Raising a lower bound one operator at a time: 4 electrons in 4 orbitals of thioformamide with its C–S bond stretched to 3.10 Å

Thioformamide (CH₃NS, SMILES NC=S), with its C–S bond stretched from 1.63 to 3.10 Å. It lies in the xy plane. Bond lengths in Å: N–C 1.34. We keep 4 electrons in 4 localized RHF/cc-pVDZ orbitals, and freeze the other 28. Filled in the mean field: 1 = sp(C), 2 = pz(S). Empty: 3 = πz*(N–C), 4 = p(S).

Let a_p and b_p remove an up and a down electron from orbital p, and E_pq = a_p†a_q + b_p†b_q. Then H = Σ h_pq E_pq + ½ Σ (pq|rs) (E_pq E_rs − δ_qr E_ps) is defined by these rounded integrals, with h_pq = h_qp and (pq|rs) = (qp|rs) = (rs|pq). Any others are set to zero. That can drop small repulsion integrals, apart from their mean field, which we add to h. With that and the rounding, this H is only a model of the active space. Energies are in millihartree.
h11 = −1441, h22 = −1221, h33 = −1035, h44 = −1248, h14 = −1, h23 = 2
(11|11) = 591, (11|22) = 205, (11|33) = 482, (11|44) = 259, (22|22) = 469, (22|33) = 158, (22|44) = 408, (33|33) = 554, (33|44) = 198, (44|44) = 450
(12|12) = 2, (13|13) = 56, (14|14) = 43, (24|24) = 25, (34|34) = 4
(11|14) = 96, (11|23) = −8, (22|14) = −51, (22|23) = 10, (33|14) = 86, (33|23) = −9, (44|14) = −47, (44|23) = 7
(12|13) = −3, (12|24) = −6, (13|34) = 14, (14|23) = −4

E₀ is the lowest energy of this finite-basis H for 4 electrons with total spin 0. ⟨H⟩ is linear in the moments γ_pq = ⟨E_pq⟩ and Γ(pq|rs) = ⟨E_pq E_rs⟩ − δ_qr γ_ps, the spin-free one- and two-electron reduced density matrices (RDMs). As H is real, we can take the state to be real, with γ_pq = γ_qp and Γ(pq|rs) = Γ(rs|pq) = Γ(qp|sr). Minimizing ⟨H⟩ over all values of the moments that meet a chosen set of necessary conditions is a semidefinite program, and gives a lower bound (the variational 2-RDM method, or bootstrap).

Our operators are the excitations E_pq, the triplet excitations M_pq = √6 b_p†a_q, the singlet pairs S_pq = b_q a_p + b_p a_q, the triplet pairs T_pq = √6 a_q a_p, the hole pairs S† and T†, and c_p = √2 a_p and c†. The square roots only clear fractions. Averaging a state over all directions of its spin leaves γ and Γ unchanged, so we always do so, for trial states too. Then γ and Γ determine the averages of our operators' products. Normal ordering gives
⟨E_pq†E_rs⟩ = δ_pr γ_qs + Γ(qp|rs)
⟨M_pq†M_rs⟩ = 3δ_pr γ_qs − Γ(qp|rs) − 2Γ(qs|rp)
⟨S_pq†S_rs⟩ = Γ(pr|qs) + Γ(ps|qr)
⟨T_pq†T_rs⟩ = Γ(pr|qs) − Γ(ps|qr)
For holes, add 2δ_pq w_rs + 2δ_rs w_pq − δ_ps w_rq − δ_rq w_ps to each Γ(pq|rs), where w = δ − γ.

The N-representability conditions that we impose are:
- Sum rules, two for the number of electrons and one for the total spin: Σ γ_pp = 4, Σ_r Γ(pq|rr) = 3γ_pq and Σ_r Γ(pr|rq) = 0.
- Box bounds: 0 ≤ γ_pp ≤ 2, 0 ≤ Γ(pp|qq) ≤ 4, and any other γ is within ±1 and Γ within ±2.
- ⟨A†A⟩ ≥ 0 for each single operator A above.
- The square O†O has ⟨O†O⟩ ≥ 0 for every real combination O of the operators in a chosen basis, so that their moment matrix ⟨A†B⟩ is positive semidefinite. It has a block for each type of operator, and the constant 1 counts as type E. Complete blocks give the P (S, T), Q (S†, T†) and G (E, M) conditions.

This H is small enough to diagonalize, so we do that first. To make a trial state, we take the main kets of the exact lowest state, and optimize and round their amplitudes. This trial state, which we don't normalize, gives an upper bound. In its kets, pq creates the singlet pair a_p†b_q† + a_q†b_p†, and pp creates a_p†b_p†.
ψ = 50|11 22⟩ − 17|11 44⟩ − 5|22 33⟩ − 2|22 44⟩ + 2|33 44⟩
Its energy is U ≈ −3463.614, and its correlation energy, counted from its first ket, is 15.6. The orbitals hold 1.98, 1.79, 0.02 and 0.21 electrons. By the gap we mean U minus the lower bound, and by a gain or loss a rise or fall of the lower bound. We also solve with complete blocks beforehand, and use that bound and E₀ to judge our progress and decide when to stop.

We start with the operators that come nearest to annihilating ψ, those whose ⟨A†A⟩ in ψ is under 0.5 times its average over all states with this number and spin:
Block E: all but the constant, E11, E22, E31, E32, E41 and E42
Block M: all but M31, M32, M41 and M42
Block S: all but S11, S12 and S22
Block S†: all but S33†, S34† and S44†
Block T: all but T12 and T14
Block T†: all but T23† and T34†
Block c: c3, c4
Block c†: c1†, c2†
The bound is then −4053.

At each step we look for single operators or small groups that would rule out the current minimizer, and shortlist them, mainly by cheap estimates that use ψ. We try each candidate by solving again, and keep the one that raises the bound most per operator. Those that we show or work through are picked afterwards: the winner, and a sample that favours large gains and violations. Choices are made before rounding, and ties or very near ties are broken arbitrarily. Gains, losses and computed bounds follow from the rounded gaps, so a very small gain or loss shows as zero. Moments, matrix entries, weights and other diagnostics are each rounded from unrounded values, so they can disagree in the last digits, or show as zero when small. Numbers are computed in floating point unless they are called proved. Proved bounds are rounded outwards, and the windows between them come from the printed numbers, as do percentages. By the minimizer we mean the optimal moments, taken near their analytic centre if they aren't unique.

The dual solution is a certificate: it writes ⟨H⟩ as the bound plus nonnegative terms, such as weighted squares. A term's slack is its value in ψ, so the slacks add up to the gap and show where the bound, or ψ, falls short. In a tight certificate, an operator's square can therefore have a large weight only if the operator nearly annihilates ψ. A certificate's split into squares isn't unique, so squares that we quote in different places can come from different splits. In tables, O combines the new operators, and perhaps some already in the basis, so that its square has a negative average at the minimizer.

Step 1. The gap is 589. We try 19 candidates, and show 8.
Terms with most slack, taking at most one from each block: 84Γ(22|22) has 151; the square of S22 with weight 42 has 151.
The off-diagonal moments that lower the minimizer's energy most, relative to ψ, are Γ(14|22) = 2 (0.00 in ψ; coefficient −102 in ⟨H⟩, counting every term with this moment), Γ(13|13) = −2 (−0.20 in ψ; coefficient 56 in ⟨H⟩) and Γ(14|14) = −2 (−0.07 in ψ; coefficient 43 in ⟨H⟩).
add | O | ⟨O†O⟩ | in ψ | gain
E41 | E14 + E41 | −3.9 | 1.6 | 99
M31 | M31 − 0.9 M13 + 0.7 M24 | −12 | 5.2 | 67
M32 | M32 + 0.8 M14 + 0.5 M22 | −5.6 | 5.3 | 2
M41 | M14 − M41 | −12 | 4.9 | 85
M42 | M42 − 0.9 M24 + 0.7 M13 | −12 | 2.6 | 37
S11 | S11 + S33 | −7.7 | 3.2 | 192
S33† | S11† + S33† | −7.7 | 3.2 | 115
S44† | S22† + S44† | −7.9 | 1.6 | 136
We keep S11, which takes a singlet pair from sp(C). The new certificate has S11 in the square of S11 + 0.91 S33 + 0.7 S44 − 0.05 S23 + …, with weight 15, and its cross terms with S11 supply all of the coefficient 56 of Γ(13|13) in ⟨H⟩.

Step 2. The gap is 397. We try 18 candidates, and show 8.
Slack in each block or other part of the certificate, leaving out any that rounds to zero: box bounds 180, single operators 127, E 23, M 4, S 53, S† 10.
Terms with most slack: 71Γ(22|22) has 127; the square of S22 with weight 35 has 127.
Off the diagonal, the energy is lowered most by Γ(14|22) = 0.98 (0.00 in ψ; coefficient −102 in ⟨H⟩), Γ(24|24) = −2 (−0.61 in ψ; coefficient 25 in ⟨H⟩), Γ(11|23) = 2 (0.00 in ψ; coefficient −16 in ⟨H⟩) and Γ(14|41) = −0.88 (−0.20 in ψ; coefficient 43 in ⟨H⟩).
The minimizer has Γ(24|24) = −2 (−0.61 in ψ; coefficient 25 in ⟨H⟩), γ22 = 0.99, γ44 = 1.00 and Γ(24|42) = 0.07. For O = E24 + E42,
⟨O†O⟩ = [γ44 + Γ(24|42)] + [γ22 + Γ(24|42)] + 2Γ(24|24) = 1.07 + 1.06 − 4.00 = −1.87, against 0.78 in ψ.
Adding E42 would constrain Γ(24|24), whose box-bound term has slack 35. It gains 27.
Other candidates:
add | O | ⟨O†O⟩ | in ψ | gain
E22 | E23 − 0.8 E22 | −2.2 | 2.3 | 132
M32 | M32 + 0.8 M14 + 0.6 M22 | −5.9 | 5.3 | 2
M42 | M42 − 0.9 M24 + 0.7 M13 | −12 | 2.6 | 44
S22 | S22 + S44 | −7.8 | 1.6 | 53
S33† | S33† + 0.8 S23† | −2.2 | 4.1 | 8
S44† | S22† + S44† | −7.8 | 1.6 | 58
T34† | T24† + 0.9 T34† | −5.0 | 4.3 | 9
We keep E22, which counts the electrons in pz(S). The sum E22 + E44 counts the electrons in pz(S) and p(S) together, and that number fluctuates much less than its parts: its variance is 0.0057 in ψ, against 0.37 for E22 alone. The new certificate has E22 in the square of E33 − 0.5 E44 − 0.49 E22 + 0.23 E14 + …, with weight 122, and its cross terms with E22 supply −27 of the coefficient −102 of Γ(14|22) in ⟨H⟩.

If a square averages to −v at the minimizer, forcing it up to zero should raise the bound by about kv²/2, where k is its stiffness. A new operator often gains more than that, since it allows other squares too. One extra solve gives the stiffness of every square: 1/k = gᵀ(∇²Φ)⁻¹g, where g is the gradient of that average with respect to the independent moments, and Φ = −μ Σ log det is the interior-point solver's barrier, summed over the blocks and scalar inequalities, at the central path's point with μ = gap/200. These estimates can be a poor guide, so we leave them out at steps where box bounds account for much of the gap.

Step 3. The gap is 264.8. We try 19 candidates, and show 12.
Slack by part: box bounds 57, single operators 6, E 118, M 2, S 77, S† 5.
Terms with most slack: the square of E33 − 0.51 E44 − 0.48 E22 + 0.23 E14 + … with weight 124 has 117; the square of S11 + 0.6 S14 + 0.59 S33 + 0.53 S44 + … with weight 22 has 76.
(a) The minimizer has Γ(24|24) = −2 (−0.61 in ψ; coefficient 25 in ⟨H⟩), Γ(22|22) = 0 (1.79 in ψ), γ44 = 1.04 (0.21 in ψ), γ22 = 0.94 and Γ(44|44) = 0.39. For O = S22† + S44†,
⟨O†O⟩ = [4 − 4γ22 + 2Γ(22|22)] + [4 − 4γ44 + 2Γ(44|44)] + 4Γ(24|24) = 0.24 + 0.62 − 8.00 = −7.14, against 1.6 in ψ.
Adding S44† would give the enlarged matrix the lowest eigenvalue −3.9, whose eigenvector's square has stiffness 48, which suggests a gain of 365, except that a gain can't exceed the gap. It gains 54.9.
(b) The minimizer has Γ(22|33) = 0.76 (0.04 in ψ), Γ(33|44) = 0.86 (0.01 in ψ), γ33 = 0.65, Γ(22|44) = 0.39 and Γ(33|33) = 0.22. For O = E22 + 0.8 E44 − 0.7 E33 − 1,
⟨O†O⟩ = [γ22 + Γ(22|22)] + 0.64[γ44 + Γ(44|44)] + 0.49[γ33 + Γ(33|33)] + 1 + 1.6Γ(22|44) − 1.4Γ(22|33) − 2γ22 − 1.12Γ(33|44) − 1.6γ44 + 1.4γ33 = 3.28 (diagonal) − 4.04 (cross terms) = −0.76, against 0.93 in ψ.
Adding the constant would give eigenvalue −0.30 and stiffness 3200, so we expect 144. It gains 172.8.
Gains from other candidates: E11 → 172.8; E32 → 18.6; M32 → 0.0; M41 → 8.0; M42 → 44.8; S12 → 4.7; S22 → 48.5; S33† → 9.7; T12 → 8.4; T34† → 8.4.
We keep the constant.

Step 4. The gap is 92.0. We try 15 candidates, and show 10.
Terms with most slack: 25(2 + Γ(24|24)) has 35; the square of S44 + 0.85 S11 + 0.63 S33 + 0.09 S14 + … with weight 13 has 35.
(a) The minimizer has Γ(14|23) = 2 (0.00 in ψ; coefficient −8 in ⟨H⟩). For A = M13, B = M24 and C = M31,
⟨A†A⟩ = 3γ33 − 2Γ(11|33) − Γ(13|31) = 0.16
⟨A†B⟩ = −2Γ(12|43) − Γ(13|42) = 0.06, ⟨B†B⟩ = 3γ44 − 2Γ(22|44) − Γ(24|42) = 2.94
⟨A†C⟩ = −3Γ(13|13) = 0.84, ⟨B†C⟩ = −Γ(13|24) − 2Γ(14|23) = −4, ⟨C†C⟩ = 3γ11 − 2Γ(11|33) − Γ(13|31) = 5.66
So O = A − 0.8B − 0.7C has ⟨O†O⟩ = −0.94, against 2.5 in ψ.
Adding M31 would constrain Γ(14|23), whose box-bound term has slack 16. It gains 0.2.
(b) The minimizer has Γ(24|24) = −2 (−0.61 in ψ; coefficient 25 in ⟨H⟩), γ44 = 1.12 (0.21 in ψ), Γ(22|22) = 0.80 (1.79 in ψ), γ22 = 0.94 and Γ(44|44) = 1.01. For O = S22† + S44†,
⟨O†O⟩ = [4 − 4γ22 + 2Γ(22|22)] + [4 − 4γ44 + 2Γ(44|44)] + 4Γ(24|24) = 1.84 + 1.54 − 8.00 = −4.62, against 1.6 in ψ.
Adding S44† would constrain Γ(24|24), whose box-bound term has slack 35. It gains 64.4.
(c) The minimizer has Γ(22|44) = 0.19 and Γ(24|42) = 0.02. For O = M24 − M42,
⟨O†O⟩ = [3γ44 − 2Γ(22|44) − Γ(24|42)] + [3γ22 − 2Γ(22|44) − Γ(24|42)] + 6Γ(24|24) = 2.96 + 2.42 − 12.00 = −6.62, against 2.3 in ψ.
Adding M42 would constrain Γ(24|24) and Γ(14|23), whose box-bound terms have slack 35 + 16 = 51. It gains 34.2.
Gains from other candidates: E32 → 14.3; E41 → 34.1; E42 → 13.0; S12 → 0.3; S22 → 45.6; S34† → 0.0; T34† → 0.2.
We keep S44†, which puts a singlet pair into p(S). To see why S22† and S44† go together, note that S22†|11 44⟩ = S44†|11 22⟩. These kets have amplitudes −17 and 50 in ψ, so they cancel in S22† + 0.34 S44†. Its square averages to 0.0001 in ψ, against 0.42 for S22† alone. The new certificate has S44† in the square of S11† + 0.63 S22† + 0.37 S44† + 0.34 S14† + …, with weight 27, and its cross terms with S44† supply 40 of the coefficient 43 of Γ(14|14) in ⟨H⟩.

Step 5. The gap is 27.58. We try 14 candidates, and show 8.
Slack by part: box bounds 16.0, E 2.5, M 0.8, S 3.2, S† 5.1.
(a) The minimizer has Γ(11|11) = 1.830 (1.98 in ψ), Γ(13|13) = −0.372 (−0.20 in ψ; coefficient 56 in ⟨H⟩), γ11 = 1.887, γ33 = 0.08, γ44 = 0.26, Γ(14|14) = −0.26, Γ(33|33) = 0.08, Γ(34|34) = 0.04 and Γ(44|44) = 0.20. For O = S11† + 0.2 S33† + 0.1 S44†,
⟨O†O⟩ = [4 − 4γ11 + 2Γ(11|11)] + 0.04[4 − 4γ33 + 2Γ(33|33)] + 0.01[4 − 4γ44 + 2Γ(44|44)] + 0.8Γ(13|13) + 0.4Γ(14|14) + 0.08Γ(34|34) = 0.112 + 0.154 + 0.034 − 0.298 − 0.104 + 0.003 = −0.099, against 0.052 in ψ.
Adding S33† gains 6.04.
(b) The minimizer has Γ(14|23) = 2 (0.00 in ψ; coefficient −8 in ⟨H⟩), Γ(14|41) = −0.10 and Γ(23|32) = −0.01. For O = E23 − 0.7 E41,
⟨O†O⟩ = [γ33 + Γ(23|32)] + 0.49[γ11 + Γ(14|41)] − 1.4Γ(14|23) = 0.07 + 0.88 − 2.80 = −1.85, against 0.87 in ψ.
Adding E41 would constrain Γ(14|23), whose box-bound term has slack 16.0. It gains 16.76.
(c) The minimizer has Γ(11|33) = 0.02, Γ(13|24) = 0, Γ(13|31) = −0.02, Γ(22|44) = 0.08 and Γ(24|42) = −0.05. For O = M24 + 0.6 M31,
⟨O†O⟩ = [3γ44 − 2Γ(22|44) − Γ(24|42)] + 0.36[3γ11 − 2Γ(11|33) − Γ(13|31)] − 1.2[Γ(13|24) + 2Γ(14|23)] = 0.67 + 2.03 − 4.80 = −2.10, against 2.8 in ψ.
Adding M31 would constrain Γ(14|23), whose box-bound term has slack 16.0. It gains 2.98.
Gains from other candidates: E42 → 0.29; M32 → 0.19; M42 → 6.30; S12 → 0.34; S22 → 0.62.
We keep E41, which moves an electron from sp(C) to p(S).

Step 6. The gap is 10.82. We try 14 candidates, and show 9.
Terms with most slack: the square of E22 + 0.99 E44 − 0.56 E14 − 2.08 + … with weight 166 has 3.4; the square of S11† + 0.31 S14† + 0.16 S44† + 0.13 S22† + … with weight 42 has 2.6; the square of S33 + 0.19 S11 + 0.09 S14 + 0.03 S44 + … with weight 76 has 2.2.
(a) The minimizer has Γ(14|23) = 0.34 (0.00 in ψ; coefficient −8 in ⟨H⟩). For A = M13, B = M24, C = M42 and D = M31,
⟨A†A⟩ = 3γ33 − 2Γ(11|33) − Γ(13|31) = 0.17
⟨A†B⟩ = −2Γ(12|43) − Γ(13|42) = −0.05, ⟨B†B⟩ = 3γ44 − 2Γ(22|44) − Γ(24|42) = 0.59
⟨A†C⟩ = −Γ(13|24) − 2Γ(14|23) = −0.68, ⟨B†C⟩ = −3Γ(24|24) = 1.68, ⟨C†C⟩ = 3γ22 − 2Γ(22|44) − Γ(24|42) = 5.21
⟨A†D⟩ = −3Γ(13|13) = 0.97, ⟨B†D⟩ = −Γ(13|24) − 2Γ(14|23) = −0.68, ⟨C†D⟩ = −2Γ(12|43) − Γ(13|42) = −0.05, ⟨D†D⟩ = 3γ11 − 2Γ(11|33) − Γ(13|31) = 5.70
So O = A − 0.9B + 0.4C − 0.3D has ⟨O†O⟩ = −0.61, against 0.28 in ψ.
Adding M31 and M42 would give eigenvalue −0.31 and stiffness 0.071, so we expect less than 0.01. They gain 0.42, and separately they gain 0.29 and 0.19.
(b) The minimizer has Γ(11|11) = 1.853 (1.98 in ψ), Γ(13|13) = −0.324 (−0.20 in ψ; coefficient 56 in ⟨H⟩), γ11 = 1.908, γ33 = 0.06, γ44 = 0.24, Γ(14|14) = −0.23, Γ(33|33) = 0.06, Γ(34|34) = 0.03 and Γ(44|44) = 0.18. For O = S11† + 0.2 S33† + 0.1 S44†,
⟨O†O⟩ = [4 − 4γ11 + 2Γ(11|11)] + 0.04[4 − 4γ33 + 2Γ(33|33)] + 0.01[4 − 4γ44 + 2Γ(44|44)] + 0.8Γ(13|13) + 0.4Γ(14|14) + 0.08Γ(34|34) = 0.074 + 0.155 + 0.034 − 0.259 − 0.092 + 0.002 = −0.086, against 0.052 in ψ.
Adding S33† would give eigenvalue −0.10 and stiffness 170, so we expect 0.85. It gains 4.17.
Gains from other candidates: E31 → 0.23; M31 → 0.29; M41 → 0.05; M42 → 0.19; S12 → 0.00; S22 → 0.09; S34† → 0.00.
We keep S33†, which puts a singlet pair into πz*(N–C). Note that S11†|22 33⟩ = S33†|11 22⟩. These kets have amplitudes −5 and 50 in ψ, so they cancel in S11† + 0.1 S33†. Its square averages to 0.0059 in ψ, against 0.047 for S11† alone. The new certificate has S33† in the square of S11† + 0.37 S14† + 0.12 S33† + 0.1 S44† + …, with weight 60, and its cross terms with S33† supply 29 of the coefficient 56 of Γ(13|13) in ⟨H⟩.

Step 7. The gap is 6.65. We try 13 candidates, and show 8.
Slack by part: single operators 0.1, E 4.2, M 0.7, S 0.3, S† 1.2, T 0.1, T† 0.1.
Terms with most slack: the square of E22 + 0.98 E44 − 0.63 E14 − 2.07 + … with weight 119 has 2.8; the square of S11† + 0.38 S14† + 0.12 S33† + 0.1 S44† + … with weight 59 has 1.1; the square of M12 + 0.32 M21 − 0.22 M43 − 0.1 M24 + … with weight 8.3 has 0.7.
(a) The minimizer has Γ(14|23) = 0.40 (0.00 in ψ; coefficient −8 in ⟨H⟩) and Γ(11|22) = 3.48 (3.54 in ψ). For A = S12† and B = S34†,
⟨A†A⟩ = 2 − γ11 − γ22 + Γ(11|22) + Γ(12|21) = 0.060
⟨A†B⟩ = Γ(13|24) + Γ(14|23) = 0.40, ⟨B†B⟩ = 2 − γ33 − γ44 + Γ(33|44) + Γ(34|43) = 1.74
So O = A − 0.2B has ⟨O†O⟩ = −0.030, against 0.074 in ψ.
Adding S34† would give eigenvalue −0.049 and stiffness 0.13, so we expect less than 0.01. It gains 0.00. The new minimizer satisfies this square mainly by moving Γ(13|24) from 0 to −0.31.
(b) The minimizer has Γ(14|23) = 0.40 (0.00 in ψ; coefficient −8 in ⟨H⟩). For A = E14, B = E32, C = E41 and D = 1,
⟨A†A⟩ = γ44 + Γ(14|41) = 0.101
⟨A†B⟩ = Γ(14|23) = 0.399, ⟨B†B⟩ = γ22 + Γ(23|32) = 1.81
⟨A†C⟩ = Γ(14|14) = −0.220, ⟨B†C⟩ = Γ(14|32) = −0.02, ⟨C†C⟩ = γ11 + Γ(14|41) = 1.77
⟨A†D⟩ = γ14 = −0.112, ⟨B†D⟩ = γ23 = −0.03, ⟨C†D⟩ = γ14 = −0.11, ⟨D†D⟩ = 1
So O = A − 0.2B + 0.1C + 0.1D has ⟨O†O⟩ = −0.025, against 0.090 in ψ.
Adding E32 would give eigenvalue −0.031 and stiffness 880, so we expect 0.42. It gains 0.43.
(c) The minimizer has Γ(23|32) = 0.04 (−0.02 in ψ; coefficient 0 in ⟨H⟩). For A = T23 and B = T14,
⟨A†A⟩ = Γ(22|33) − Γ(23|32) = 0
⟨A†B⟩ = Γ(12|43) − Γ(13|42) = 0.042, ⟨B†B⟩ = Γ(11|44) − Γ(14|41) = 0.50
So O = A − 0.1B has ⟨O†O⟩ = −0.0034, against 0.059 in ψ.
Adding T14 would give eigenvalue −0.0035 and stiffness 530, so we expect less than 0.01. It gains 0.02.
Gains from other candidates: M31 → 0.01; M31 and M42 → 0.10; M42 → 0.09; S22 → 0.06; T23† → 0.02.
We keep E32, which moves an electron from pz(S) to πz*(N–C).

Step 8. The gap is 6.22. We try 13 candidates, and show 8.
(a) The minimizer has γ23 = −0.147 (0.00 in ψ; coefficient 4 in ⟨H⟩), Γ(34|43) = −0.050 (0.00 in ψ; coefficient 4 in ⟨H⟩), γ22 = 1.78, γ33 = 0.058, γ44 = 0.25, Γ(24|24) = −0.56, Γ(24|34) = −0.009, Γ(24|42) = −0.02 and Γ(24|43) = −0.013. For O = E43 + 0.6 E24 + 0.3 E42,
⟨O†O⟩ = [γ33 + Γ(34|43)] + 0.36[γ44 + Γ(24|42)] + 0.09[γ22 + Γ(24|42)] + 1.2Γ(24|34) + 0.6[γ23 + Γ(24|43)] + 0.36Γ(24|24) = 0.008 + 0.083 + 0.158 − 0.011 − 0.096 − 0.202 = −0.060, against 0.034 in ψ.
Adding E42 would give eigenvalue −0.050 and stiffness 27, so we expect 0.03. It gains 0.35.
(b) The minimizer has γ23 = −0.15 (0.00 in ψ; coefficient 4 in ⟨H⟩) and Γ(33|44) = 0.10 (0.01 in ψ). For A = M43, B = M24 and C = M42,
⟨A†A⟩ = 3γ33 − 2Γ(33|44) − Γ(34|43) = 0.03
⟨A†B⟩ = −3Γ(24|34) = 0.03, ⟨B†B⟩ = 3γ44 − 2Γ(22|44) − Γ(24|42) = 0.63
⟨A†C⟩ = 3γ23 − 2Γ(23|44) − Γ(24|43) = −0.42, ⟨B†C⟩ = −3Γ(24|24) = 1.67, ⟨C†C⟩ = 3γ22 − 2Γ(22|44) − Γ(24|42) = 5.22
So O = A − 0.7B + 0.3C has ⟨O†O⟩ = −0.19, against 0.074 in ψ.
Adding M42 would give eigenvalue −0.20 and stiffness 0.22, so we expect less than 0.01. It gains 0.34.
Gains from other candidates: M31 → 0.05; M32 → 0.00; S22 → 0.21; S34† → 0.00; T12 → 0.26; T34† → 0.26.
We keep E42, which moves an electron from pz(S) to p(S). The new certificate has E42 in the square of E43 − 0.32 E12 + 0.14 E24 + 0.13 E42 + …, with weight 19.

Step 9. The gap is 5.87. We try 13 candidates, and show 6.
(a) The minimizer has Γ(11|23) = −0.23 (0.00 in ψ; coefficient −16 in ⟨H⟩). For A = S12†, B = S13† and C = S34†,
⟨A†A⟩ = 2 − γ11 − γ22 + Γ(11|22) + Γ(12|21) = 0.0534
⟨A†B⟩ = −γ23 + Γ(11|23) + Γ(12|31) = −0.0032, ⟨B†B⟩ = 2 − γ11 − γ33 + Γ(11|33) + Γ(13|31) = 0.0185
⟨A†C⟩ = Γ(13|24) + Γ(14|23) = 0.263, ⟨B†C⟩ = −γ14 + Γ(13|34) + Γ(14|33) = 0.092, ⟨C†C⟩ = 2 − γ33 − γ44 + Γ(33|44) + Γ(34|43) = 1.74
So O = A + B − 0.2C has ⟨O†O⟩ = −0.0069, against 0.077 in ψ.
Adding S34† would give eigenvalue −0.0054 and stiffness 180, so we expect less than 0.01. It gains 0.01.
(b) The minimizer has Γ(14|23) = 0.31 (0.00 in ψ; coefficient −8 in ⟨H⟩) and γ14 = −0.10 (0.00 in ψ; coefficient −2 in ⟨H⟩). For A = M13, B = M24, C = M42 and D = M21,
⟨A†A⟩ = 3γ33 − 2Γ(11|33) − Γ(13|31) = 0.16
⟨A†B⟩ = −2Γ(12|43) − Γ(13|42) = −0.045, ⟨B†B⟩ = 3γ44 − 2Γ(22|44) − Γ(24|42) = 0.63
⟨A†C⟩ = −Γ(13|24) − 2Γ(14|23) = −0.57, ⟨B†C⟩ = −3Γ(24|24) = 1.68, ⟨C†C⟩ = 3γ22 − 2Γ(22|44) − Γ(24|42) = 5.20
⟨A†D⟩ = −3Γ(12|13) = 0.06, ⟨B†D⟩ = 3γ14 − Γ(12|24) − 2Γ(14|22) = −0.07, ⟨C†D⟩ = −3Γ(12|42) = 0.09, ⟨D†D⟩ = 3γ11 − 2Γ(11|22) − Γ(12|21) = 0.54
So O = A − B + 0.4C − 0.3D has ⟨O†O⟩ = −0.14, against 0.14 in ψ.
Adding M42 would give eigenvalue −0.093 and stiffness 25, so we expect 0.11. It gains 0.28.
Gains from other candidates: M31 and M42 → 0.40; M41 → 0.03; S12 → 0.21; S22 → 0.07.
We keep M42, which moves an electron from pz(S) to p(S) and flips its spin. Note that M24|11 44⟩ = −M42|11 22⟩. These kets have amplitudes −17 and 50 in ψ, so they cancel in M24 − 0.34 M42. Its square averages to 0.0002 in ψ, against 0.62 for M24 alone. The new certificate has M42 in the square of M12 − 0.44 M13 + 0.44 M24 − 0.23 M42 + …, with weight 5.5, and its cross terms with M42 supply −2.3 of the coefficient −8 of Γ(14|23) in ⟨H⟩.

With 9 operators added, the bound is −3469.20 and the gap is 5.59. We stop here, because little is left to gain in this way.

To judge what completing one block would gain, we can add up kv²/2 over the negative eigenvectors that it would have at the last minimizer:
block | lowest eigenvalue | Σ kv²/2 | gain
E | −0.020 | 0.02 | 0.03
M | −0.055 | 0.09 | 0.14
S | −0.038 | 0.09 | 0.25
S† | −0.0026 | <0.01 | 0.01
T | −0.024 | 0.10 | 0.14
T† | −0.024 | 0.10 | 0.14
Completing every block, which gives all of P, Q and G, would leave a gap of 4.97. Adding the T1 and T2 conditions as well, ⟨O†O + OO†⟩ ≥ 0 for every cubic O, would leave 0.679.

The sum-of-squares certificate for the conditions that we chose, rounded to rational numbers and verified in exact arithmetic, proves E₀ ≥ −3469.21. These are some of its main squares:
weight | operator | slack
161 | E22 + 0.99 E44 − 0.58 E14 − 2.05 + … | 2.0
65 | S11† + 0.35 S14† + 0.12 S44† + 0.12 S33† + … | 1.1
48 | S33 + 0.13 S11 + 0.08 S14 + 0.06 S23 + … | 0.2
14 | S22† + 0.33 S44† − 0.1 S14† − 0.05 S33† + … | 0.1
5.5 | M12 − 0.44 M13 + 0.44 M24 + 0.41 M21 + … | 0.9
5.4 | E12 − 0.44 E13 − 0.37 E21 − 0.24 E24 + … | 0.3
The sum E22 + E44 counts the electrons in pz(S) and p(S) together, and that number fluctuates much less than its parts: its variance is 0.0057 in ψ, against 0.38 for E44 alone.

With the trial state, we have proved −3469.21 ≤ E₀ ≤ −3463.61, a window of 5.60, or 36% of ψ's correlation energy. Our earlier diagonalization gave E₀ ≈ −3464.28, so the lower bound is off by 4.93 and the upper by 0.67.